Spin conditions in density-matrix bounds: HOO⁺ with O1–O2 at 1.7 Å, (6e, 5o)

The model geometry is Cs, with these bond lengths in Å: O1–O2 1.18; O2–H 1.03. Angle: H–O2–O1 112°. From there O1–O2 is set to 1.7 Å, the pieces moving rigidly. H is the Coulomb Hamiltonian of 6 electrons in the 5 natural orbitals of a CASSCF/def2-TZVP solution, averaged equally over ³A″ and ¹A′, with 5 inner orbitals (5 a′) kept full. This finite model is defined by its integrals in double precision, and its lower bounds say nothing about the continuum.

Orbitals (Cs labels; main atomic weights):
1 (a′): σ(O1–O2); O2 2p 53%, O1 2p 44%
2 (a″): π(O1–O2); O1 2p 59%, O2 2p 41%
3 (a′): O1 2p
4 (a″): π*(O1–O2); O2 2p 58%, O1 2p 42%
5 (a′): σ*(O1–O2); O1 2p 54%, O2 2p 39%

The determinant Φ with occupations |22110⟩ and unpaired spins up lies at −149.6774 hartree. E is H's lowest triplet eigenvalue, in millihartree (mEh) from there, and −E will be called the correlation energy. How much does each way of imposing the spin tighten the lower bound, and can the bounds order the triplet and the singlet of this H?

Energy bounds are rounded outwards (lower ones down, upper ones up). The gaps and percentages that follow come from the printed numbers.

⟨H⟩ is linear in the one- and two-electron density matrices (the moments), so its minimum under conditions that every state obeys is a lower bound, here certified in interval arithmetic. The minimizing moments are called the optimum. With annihilators a, occupations n = a†a and their total N, ⟨B†B⟩ ≥ 0 for any linear combination B of monomials aa (D), a†a† (Q) or a†a (G). For aaa (T1) or a†aa (T2), the three-electron terms cancel in ⟨B†B + BB†⟩ ≥ 0. T2′ is ⟨B†B + CC†⟩ ≥ 0, where C is of type a†aa and B adds single annihilators to it.

Full CI (24 ³A″ functions) gives a state Ψ with the leading weights |22110⟩ 0.837, |11121⟩ 0.057, |02112⟩ 0.044, |12111⟩ 0.022, |21120⟩ 0.021, |01122⟩ 0.012 and occupations 1.805, 1.904, 1.001, 1.091, 0.200. Another triplet lies only about 28 mEh higher, so an optimum may resemble a mixture of states more than Ψ. Ψ proves E ≤ −163.233 and is numerically exact, so a lower bound's gap to that is its own slack. The lowest singlet (¹A′, led by |22200⟩ 0.634, |20220⟩ 0.168) is at most −166.692 and the lowest quintet (⁵A′, led by |21111⟩ 0.943, |11112⟩ 0.056) is at most −89.9.

With only ⟨X(N − 6)⟩ = 0, for X = 1 or a†a, every spin is admitted, so the singlet caps the bound at −166.692. ⟨X(S_z − 1)⟩ = 0 admits every S ≥ 1. ⟨S²⟩ = 2 on spin-averaged moments admits mixtures, such as 2/3 singlet and 1/3 quintet (2/3×0 + 1/3×6 = 2). Those trial states give 2/3×(−166.692) + 1/3×(−89.9) ≈ −141.1, which is above E, so this mixture does no harm. One can also fix ⟨S²⟩ together with any S_z of the triplet. In the top component, S_z = 1, which is Ψ's and has 4 ↑ and 2 ↓ electrons, ⟨S₋S₊⟩ = 2 − 1×2 = 0, so ⟨XS₊⟩ = 0 as well.

Lower bounds on E, with gaps over the correlation energy:
imposed | moments | DQG | DQG+T1 | DQG+T1+T2′ | seconds | ⟨S²⟩ at DQG
no spin | 106 | −200.1 (23%) | −193.6 (19%) | −180.47 (11%) | 0.02/0.03/0.1 | 1.61
S², averaged | 106 | −199.2 (22%) | −188.7 (16%) | −177.75 (8.9%) | 0.02/0.03/0.1 | 2.00
S_z = 1 alone | 249 | −179.11 (9.7%) | −171.75 (5.2%) | −166.00 (1.7%) | 0.05/0.09/0.4 | 2.12
S², S_z = 0 | 249 | −199.0 (22%) | −187.0 (15%) | −176.64 (8.2%) | 0.05/0.08/0.4 | 2.00
S², S_z = 1, S₊ | 249 | −178.15 (9.1%) | −170.98 (4.7%) | −164.221 (0.61%) | 0.06/0.1/0.5 | 2.00

The top component closes 59% of the averaged DQG gap. In a true triplet, the projection theorem gives that component's n↑, n↓ = n/2 ± 1/2 ⟨s·S⟩ for an orbital with occupation n and spin s. At the DQG optima (uncertified):
orbital | n↑, n↓ in Ψ | top component | averaged n | averaged ⟨s·S⟩ | implied n↑, n↓
1 | 0.906, 0.899 | 0.883, 0.874 | 1.760 | 0.012 | 0.886, 0.874
2 | 0.992, 0.912 | 0.988, 0.873 | 1.778 | 0.098 | 0.938, 0.840
3 | 0.987, 0.013 | 0.983, 0.032 | 1.194 | 0.876 | 1.035, 0.159
4 | 0.995, 0.096 | 0.987, 0.116 | 0.927 | 0.857 | 0.892, 0.035
5 | 0.120, 0.080 | 0.159, 0.105 | 0.343 | 0.157 | 0.250, 0.093
No triplet has n₃↑ = 1.035.

With S_z = 1 alone, the DQG optimum breaks ⟨XS₊⟩ = 0 for X = a†₅↓a₅↑.
term of XS₊ | Ψ | that optimum
a†₁↑a†₅↓a₅↑a₁↓ | −0.027 | −0.033
a†₂↑a†₅↓a₅↑a₂↓ | 0.010 | 0.021
a†₃↑a†₅↓a₅↑a₃↓ | −0.001 | 0.009
a†₄↑a†₅↓a₅↑a₄↓ | −0.003 | 0.008
n₅↓ − n₅↑n₅↓ | 0.021 | 0.037
sum | 0.000 | 0.042

Even in the top component, the DQG optimum violates T1, for example on orbitals 1 [σ(O1–O2)], 2 [π(O1–O2)], 4 [π*(O1–O2)] and 5 [σ*(O1–O2)]. Take B₁ = a₂↓a₁↓a₁↑ and B₂ = a₅↓a₄↓a₁↑ (braces are anticommutators).
rounded mean of | Ψ | DQG
{B₁†, B₁} = n₁↑n₁↓n₂↓ + (1−n₁↑)(1−n₁↓)(1−n₂↓) = 1 − n₁↑ − n₁↓ − n₂↓ + n₁↑n₁↓ + n₁↑n₂↓ + n₁↓n₂↓ | 0.850 | 0.823
{B₂†, B₂} = n₁↑n₄↓n₅↓ + (1−n₁↑)(1−n₄↓)(1−n₅↓) | 0.025 | 0.033
{B₁†, B₂} = [n₁↑ + (1−n₁↑)]a†₁↓a†₂↓a₅↓a₄↓ = a†₁↓a†₂↓a₅↓a₄↓ | 0.134 | 0.183
In the last column the cross term's size exceeds the Cauchy–Schwarz limit √(0.823×0.033) = 0.165. For B = B₁ − 4B₂, ⟨B†B + BB†⟩ = 0.823 + 16×0.033 − 8×0.183 = −0.113, against 0.178 in Ψ. Alone, this 2×2 block gives E ≥ −178.12, closing 0.2% of the gap.

There too, the DQG optimum violates T2, for example on orbitals 1 [σ(O1–O2)], 2 [π(O1–O2)], 4 [π*(O1–O2)] and 5 [σ*(O1–O2)]. Take B₁ = a†₄↓a₁↓a₁↑ and B₂ = a†₂↓a₅↑a₁↓.
rounded mean of | Ψ | DQG
{B₁†, B₁} = n₁↑n₁↓(1−n₄↓) + (1−n₁↑)(1−n₁↓)n₄↓ = n₄↓ + n₁↑n₁↓ − n₁↑n₄↓ − n₁↓n₄↓ | 0.853 | 0.827
{B₂†, B₂} = n₁↓(1−n₂↓)n₅↑ + (1−n₁↓)n₂↓(1−n₅↑) | 0.037 | 0.043
{B₁†, B₂} = −[n₁↓ + (1−n₁↓)]a†₁↑a†₂↓a₅↑a₄↓ = −a†₁↑a†₂↓a₅↑a₄↓ | −0.167 | −0.205
In the last column the cross term's size exceeds the Cauchy–Schwarz limit √(0.827×0.043) = 0.189. For B = B₁ + 4B₂, ⟨B†B + BB†⟩ = 0.827 + 16×0.043 − 8×0.205 = −0.125, against 0.109 in Ψ. Alone, this 2×2 block gains next to nothing.

With averaged moments, the DQG optimum violates T1, for example on orbitals 2 [π(O1–O2)] and 4 [π*(O1–O2)]. For B = a₄↓a₄↑a₂↑, {B†, B} = n₂↑n₄↑n₄↓ + (1−n₂↑)(1−n₄↑)(1−n₄↓) = 1 − n₂↑ − n₄↑ − n₄↓ + n₂↑n₄↑ + n₂↑n₄↓ + n₄↑n₄↓ has the mean 0.046 in the averaged Ψ, but −0.050 in that optimum.

The singlet is bounded with averaged moments and ⟨S²⟩ = 0. With the top component's bounds and the two trial energies, that encloses its height above the triplet.
conditions | singlet ≥ | at least | at most
DQG | −188.9 | −188.9 − (−163.233) = −25.667 | −166.692 − (−178.15) = 11.458
DQG+T1 | −181.74 | −181.74 − (−163.233) = −18.507 | −166.692 − (−170.98) = 4.288
DQG+T1+T2′ | −173.12 | −173.12 − (−163.233) = −9.887 | −166.692 − (−164.221) = −2.471
DQG+T1+T2′ proves that the singlet is the lower of the two in these orbitals.